The vertical singlet–triplet gap of m-xylylene, by partitioning

m-Xylylene, C₈H₈, is the planar ring C(CH₂)–CH–C(CH₂)–CH–CH–CH, numbered 1 to 6 in that order, with C7 on C1 and C8 on C3. The ring atoms lie on a circle in the yz plane, with z pointing from its centre to C2 and numbers increasing from +z towards +y, and outside bonds are radial (120° angles within substituents). Its bonds, and their symmetric copies, are C1–C2 = 1.42, C3–C4 = 1.43, C4–C5 = 1.39, C1–C7 = 1.41 and C–H = 1.09 Å. Ĥ is the Coulomb Hamiltonian of 8 π electrons (48 more are frozen) in 8 orbitals: π₁² π₂² π₃² π₄¹ π₅¹ of Hartree–Fock (ROHF) in cc-pVDZ, and the 3 virtual π combinations closest to the STO-3G space. Its rounded integrals define a finite-basis problem, not the continuum one. Energies are in mEh, with totals counted from E(ROHF) = −307.548 Eh. The spin-averaged Fock levels are π₁ −507, π₂ −373 (24% each on C1 and C3), π₃ −352 (35% on C5), π₄ −103 (42% each on C7 and C8), π₅ −101 (37% each on C7 and C8), π₆ 264 (37% on C5), π₇ 297 (26% each on C1 and C3) and π₈ 481 (18% each on C1 and C3). Percentages are uncertified weights of orbitals on atoms and, below, of vectors in excitations i → a of the ROHF determinant (only the largest are listed). The active orbitals are then relaxed to minimize the mean energy of the two states below (CASSCF), and keep their names.

Bound G = E(triplet) − E(singlet) between the lowest states of each spin in these orbitals (labels in C₂v), from growing sets of perturbatively selected configurations. Bounds are rounded outwards. Widths are taken from the printed bounds; other table entries, intermediate steps and diagnostics use unrounded values.

As an exception, the bounds on G come from the printed bounds on the two energies. The Ritz bound U is rounded up.

Each set starts from the heaviest configuration in its spin's lowest state, as found by an untimed diagonalization. The kept configurations give a Ritz bound U, with residual r. Replacing Ĥ's block among the others by anything smaller gives a lower bound, as a small Schur complement. Two choices are a flat floor q, and a scaled diagonal U + κ(D − U), with D each configuration's mean energy. The best q and κ are found from that whole block, and proved by Cholesky factorizations. For small r, the scaled bound is usually about U − e₂/κ, where e₂ = Σr²/(D − U) is the second-order correction.

The singlet (900 ¹A₁ states) starts from π₅ → π₄. Left outside is a state that is 72% π₄ → π₅, too low for a useful κ. With a residual norm of 305.15 and q = 23, the flat bound is 87.90 − √(64.90² + 305.15²) ≈ −224.1.
kept | ms | U | ‖r‖ | q | flat bound | e₂ | κ | scaled bound | state that limits κ
1 | 240 | 152.8 | 305 | 23 | −224.1 | – | – | – | 72% π₄ → π₅
5 | 490 | 10.0 | 224 | 104 | −172.0 | 55.0 | 0.15 | −154.3 | 18% π₅ → π₆
21 | 470 | −18.0 | 195 | 195 | −144.2 | 35.7 | 0.28 | −119.7 | 5.3% π₃² → π₅ π₆
67 | 470 | −51.1 | 125 | 266 | −105.8 | 12.5 | 0.39 | −87.0 | 2.6% π₂ π₄ → π₆²
175 | 630 | −63.0 | 76.4 | 517 | −76.0 | 3.75 | 0.48 | −72.9 | 6.8% π₁ π₂ π₃ → π₆ π₇²
405 | 970 | −66.6 | 46.5 | 667 | −70.3 | 1.27 | 0.63 | −69.0 | 5.0% π₁ π₂ π₃ → π₆ π₈²
With 175 kept, the scaled bound is 4.6 under the uncertified −68.326, and the flat one 7.7. Plain U − e₂ is no bound: with 5 kept it gives −45.0, above that −68.326.

The triplet (1192 ³B₂ states) starts from ROHF's occupations. Its largest second-order terms are 8.44 (π₂ → π₇), 7.91 (π₂ π₃ → π₆ π₇) and 7.26 (π₃² → π₆²). With a residual norm of 229.84 and q = 25, the flat bound is 13.29 − √(11.71² + 229.84²) ≈ −216.9.
kept | ms | U | ‖r‖ | q | flat bound | e₂ | κ | scaled bound | state that limits κ
1 | 930 | 1.6 | 230 | 25 | −216.9 | 70.2 | 0.05 | −208.9 | 19% π₂ → π₅
14 | 1100 | −23.8 | 210 | 47 | −215.1 | 52.3 | 0.14 | −191.2 | 19% π₃ → π₄
27 | 950 | −44.8 | 184 | 71 | −197.3 | 35.7 | 0.21 | −162.5 | 12% π₃ → π₄
83 | 910 | −74.8 | 115 | 206 | −130.5 | 11.5 | 0.38 | −111.7 | 8.5% π₁ π₅ → π₄ π₇
225 | 1200 | −86.7 | 74.4 | 451 | −99.8 | 3.92 | 0.46 | −97.5 | 4.2% π₁² π₅ → π₄ π₆ π₇
537 | 2200 | −90.8 | 43.9 | 605 | −94.2 | 1.22 | 0.59 | −93.3 | 2.5% π₁² π₄ → π₅ π₇ π₈
With 225 kept, the scaled bound is 5.1 under the uncertified −92.421, and the flat one 7.4. Plain U − e₂ is no bound: with 1 kept it gives −68.6, above that −92.421. Ignoring the signs outside the kept 225, as Gershgorin's discs do, would cut κ from 0.46 to −0.74.

Factorizations show that no other symmetry of either spin in this space falls below its bound. Row by row, with the better lower bound, G lies in [−361.7, 225.7], [−201.2, 130.5], [−144.5, 74.9], [−60.6, 12.2], [−34.5, −13.8] and [−26.7, −21.8]. The last is [−0.73, −0.59] eV, with a width of 20% of the uncertified |G| = 24.09 mEh. In this space the triplet is lower, as row 5 is the first to show.